The kinetic energy of CH₂CHCHCHCHNH from energy bounds alone

C₅H₇N is the planar all-trans zigzag CH₂–CH–CH–CH–CH–NH, numbered 1 to 6 in that order. Its chain bonds lie in the yz plane at ±30° to +y, with the even atoms towards +z, and all its angles are 120°, with the zigzag continued by the H on N6. It has C1–C2 = 1.35, C2–C3 = 1.46, C3–C4 = 1.36, C4–C5 = 1.46, C5–N6 = 1.28, C–H = 1.09 and N–H = 1.01 Å. Ĥ is the Coulomb Hamiltonian of 6 π electrons (38 more are frozen) in 6 orbitals: π₁² π₂² π₃² of Hartree–Fock (RHF) in cc-pVDZ, and the 3 virtual π combinations closest to the STO-3G space. Its rounded integrals define a finite-basis problem, not the continuum one. Energies are in mEh, with totals counted from E(RHF) = −247.825 Eh. The Fock levels are π₁ −484 (27% on C5), π₂ −423 (29% on C2), π₃ −312 (27% each on C1 and C4), π₄ 165 (23% on C3), π₅ 303 and π₆ 401 (27% each on C3 and C4). Percentages are uncertified weights of orbitals on atoms and, below, of vectors in excitations i → a of the RHF determinant (only the largest are listed).

ψ is the lowest of 175 ¹A′ states (in Cs), and A is the kinetic energy, ½Σp² over the 6 active electrons (in Eh). Operators are projected on these states. Enclose ⟨A⟩ in ψ from the concavity of the lowest energy of Ĥ + λA, using a sharp floor under the second level and these trial states, found anew at each λ in fixed orbitals: configuration interaction truncated by excitation rank. Bounds are rounded outwards. Widths are taken from the printed bounds; other table entries, intermediate steps and diagnostics use unrounded values.

As exceptions, the worked example's bounds on ⟨A⟩, its δ, each λ* and ratios quoted in the text come from the printed numbers. The Ritz bound U is rounded up, and Temple's L down.

Shell by shell, RHF gives 2×1.013 (π₁) + 2×1.076 (π₂) + 2×1.137 (π₃) ≈ 6.45. A's spectrum lies between A₋ = 6.28 and A₊ = 13.14. With ψ as a trial state, the lowest ¹A′ level of Ĥ + λ(A − 6.45) obeys E₀(λ) ≤ E₀(0) + λ(⟨A⟩ − 6.45). So ⟨A⟩ is enclosed by a Ritz bound U ≥ E₀(0) and Temple's L = E − σ²/(β − E) ≤ E₀(±λ), where E and σ are a trial state's mean energy and spread. β is the second level (at λ = 0, 24% π₃² → π₄²) rounded down, and is proved by an untimed Cholesky factorization after lifting the lowest state. λ is in mEh per Eh.

CISDT (120 functions) has U = −75.0. At λ = 200, L = −58.45 − 53.924²/(448 + 58.45) ≈ −64.2, so ⟨A⟩ ≥ 6.45 + (−64.2 + 75.0)/200 ≈ 6.50. At λ = −100, L = −100.20 − 102.20²/(63 + 100.20) ≈ −165, so ⟨A⟩ ≤ 6.45 + (−75.0 + 164.2)/100 ≈ 7.35.
λ | E | σ | β | L | ⟨A⟩
−500 | −928.4 | 128 | −1115 | none | –
−200 | −148.6 | 127 | −121 | −735.6 | ≤ 9.76
−100 | −100.2 | 102 | 63 | −164.2 | ≤ 7.35
−50 | −85.6 | 91.2 | 145 | −121.7 | ≤ 7.39
−20 | −78.8 | 85.3 | 192 | −105.7 | ≤ 7.99
0 | −75.1 | 81.6 | 222 | −97.5 | –
50 | −67.7 | 73.2 | 293 | −82.6 | ≥ 6.29
100 | −62.8 | 65.9 | 359 | −73.2 | ≥ 6.46
200 | −58.4 | 53.9 | 448 | −64.2 | ≥ 6.50
500 | −70.2 | 31.6 | 657 | −71.7 | ≥ 6.45
1000 | −123.6 | 15.3 | 961 | −123.9 | ≥ 6.40

Summed over excited states, the uncertified curvature −E₀″(0) is χ = 2×0.377²/526 (24% π₃² → π₄²) + 2×0.221²/701 (17% π₃² → π₅²) + 2×0.358²/766 (11% π₁² → π₄²) + 2×0.178²/976 (9.3% π₂² → π₅²) + … ≈ 0.00156. If the uncertainty δ = U − L(0) = 22.5 and χ stayed constant, ±λ would give a width of 2δ/λ + χλ, which is least, 0.53, at λ* = √(45.0/0.00156) ≈ 170. At the two best λ, though, E − L is 5.7 and 64. Of the actual 0.85, rounding aside, about 67% comes from the errors of L, 25% from curvature and the rest from the error of U. Upper bounds E cannot replace L: doing so at λ = ±20 would claim [6.614, 6.639], and miss the true 6.660.

For each trial space, trying round λ in a range set by λ*, the excitation gap and A's spread, and with the width in units of 0.210, the distance from RHF's 6.450 to the uncertified true 6.660:
trial | dimension | ms each | δ | λ* | best λ tried | lower | upper | width
RHF | 1 | <0.1 | 260 | 580 | 1000, −50 | A₋ | A₊ | 33
CISD | 55 | 0.5 | 23 | 170 | 200, −100 | 6.49 | 7.40 | 4.3
CISDT | 120 | 0.7 | 22 | 170 | 200, −100 | 6.50 | 7.35 | 4.0
CISDTQ | 165 | 1 | 0.63 | 28 | ±20 | 6.620 | 6.718 | 0.47
CISDTQ5 | 174 | 1 | 0.54 | 26 | ±20 | 6.624 | 6.712 | 0.42

From CISDT to CISDTQ5, δ shrinks 41-fold and the width 9.7-fold. The RHF value, 6.4497, is first excluded by CISD, and CISDTQ5 proves that correlation in this space raises ⟨A⟩ by 0.174 to 0.263 Eh. Of the uncertified shift, 0.210, changes of occupation (chiefly π₁ −0.054, π₂ −0.068, π₃ −0.101, π₄ +0.111 and π₅ +0.067) supply 0.228. The other −0.018 is off-diagonal, A_pq times the density matrix, with its largest terms from π₃–π₄ (2×0.0897×(−0.0268) ≈ −0.0048), π₂–π₅ (2×0.110×(−0.0136) ≈ −0.0030) and π₁–π₂ (2×0.129×(−0.00682) ≈ −0.0018).

Varying C1–C2, with new orbitals, CISDTQ5 gives:
C1–C2 | RHF value | β − U | δ | λ | lower | upper
1.20 Å | 6.58 | 330 | 0.39 | ±20 | 6.734 | 6.803
1.35 Å | 6.45 | 302 | 0.54 | ±20 | 6.624 | 6.712
1.50 Å | 6.37 | 260 | 0.79 | ±20 | 6.56 | 6.69
1.60 Å | 6.33 | 236 | 1.0 | 50, −20 | 6.54 | 6.69